A lower bound worked in full for the peroxynitrite ion (OONO⁻) with its O1–O2–N–O3 dihedral at 90°, (4e, 3o)

The model geometry is planar Cs, with these bond lengths in Å: O1–O2 1.35; N–O2 1.33; N–O3 1.21. Angles: O1–O2–N 118°, O3–N–O2 116°. Dihedral: O1–O2–N–O3 0°. From there the two halves turn rigidly about N–O2, until the dihedral O1–O2–N–O3 is 90°. H is the Coulomb Hamiltonian of 4 electrons in the 3 natural orbitals of a singlet CASSCF/def2-SVP solution, with 14 inner orbitals kept full.

Orbitals (main atomic weights):
1: mixed; N 2s 42%, N 2p 23%, O3 2s 19%
2: π(N–O3); O3 2p 61%, N 2p 37%
3: π*(N–O3); N 2p 57%, O3 2p 38%

With E_pq = Σ_σ a†_pσ a_qσ, and leaving out the constant energy of the nuclei and inner orbitals, H = Σ h_pq E_pq + ½ Σ (pq|rs)(E_pq E_rs − δ_qr E_ps). The integrals below, rounded to whole millihartrees (mEh), define this finite model, whose lower bounds say nothing about the continuum. Those not related to them by permutation symmetry are zero.
h₁₁ = −2099, h₂₂ = −1908, h₃₃ = −1595, h₁₂ = 1, h₁₃ = 6, h₂₃ = 40
(11|11) = 591, (22|22) = 585, (33|33) = 610, (11|22) = 489, (11|33) = 537, (22|33) = 577
(12|12) = 42, (13|13) = 74, (23|23) = 194
(11|12) = −2, (11|13) = −3, (11|23) = 33, (12|13) = 15, (12|23) = −2, (13|22) = −3, (13|23) = 1, (13|33) = −2, (22|23) = −76, (23|33) = −24

Enclose its lowest singlet energy E by a trial state and a certificate short enough to check.

Energy bounds are rounded outwards (lower ones down, upper ones up), and floors on eigenvalues are rounded down. Gaps come from the printed energies.

The determinant Φ with occupations |220⟩ has E₀ = 2h₁₁ + 2h₂₂ + (11|11) + (22|22) + 4(11|22) − 2(12|12) = −4966. These orthogonal functions have its spin:
E₃₂²Φ/2, with coupling to Φ (23|23) = 194, lies −2h₂₂ + 2h₃₃ − (22|22) + (33|33) − 4(11|22) + 4(11|33) + 2(12|12) − 2(13|13) = 779 above it
E₃₁²Φ/2, with coupling to Φ (13|13) = 74, lies −2h₁₁ + 2h₃₃ − (11|11) + (33|33) − 4(11|22) + 4(22|33) + 2(12|12) − 2(23|23) = 1075 above it
On Φ and these, H − E₀ has the lower triangle [0; 194, 779; 74, 42, 1075]. The coefficients 1, −0.23, −0.06 give E ≤ −4966 − 51.8817/1.0565 ≤ −5015.10. Full CI, which is numerically exact, gives E ≤ −5015.124, so the correlation energy E₀ − E is 49.124 mEh.

On 4 electrons, H is a sum over pairs of K = (h + h′)/3 + v, where h and h′ act on the pair's two electrons and v is their repulsion. A singlet has on average 3 singlet and 3 triplet pairs. Each costs at least K's lowest eigenvalue for its spin (the D condition). The normalized pair 11 has 2×(−2099)/3 + 591 = −808.3, and 12 has (−2099 − 1908)/3 + 489 ± 42. Here are K's blocks, as rounded lower triangles, each with a floor on its eigenvalues that was proved by exact elimination.
Singlet 11, 12, 13, 22, 23, 33: [−808.3; −2.4, −804.7; −1.4, 61.3, −620.3; 42.0, 0.5, −2.8, −687.0; 21.2, −3.0, 1.3, −88.6, −396.7; 74.0, 1.4, 0, 194.0, −15.1, −453.3] ≥ −827.9
Triplet 12, 13, 23: [−888.7; 31.3, −768.3; −1.0, −0.7, −784.7] ≥ −896.4
So E ≥ −3×827.9 − 3×896.4 = −5172.9, a gap of 321% of the correlation energy.

Holes give the Q condition. The full shell has the Fock elements F₁₁ = −2099 + 591 + 2×489 − 42 + 2×537 − 74 = 428, F₂₂ = −1908 + 585 + 2×489 − 42 + 2×577 − 194 = 573, F₃₃ = −1595 + 610 + 2×537 − 74 + 2×577 − 194 = 975, F₁₂ = −2, F₁₃ = −3 and F₂₃ = −9, and the energy tr(h + F) = −3626. Its 2 holes have −F for h and the same repulsion, and form one singlet pair.
Singlet 11, 12, 13, 22, 23, 33: [−265.00; 0, −470.00; 0, 57.00, −792.00; 42.00, 2.83, −2.83, −561.00; 21.21, −2.00, 3.00, −94.75, −777.00; 74.00, 1.41, 1.41, 194.00, −21.21, −1340.00] ≥ −1389.13
So E ≥ −3626 − 1389.13 = −5015.13, which is exact but for rounding, since any state of one pair is allowed.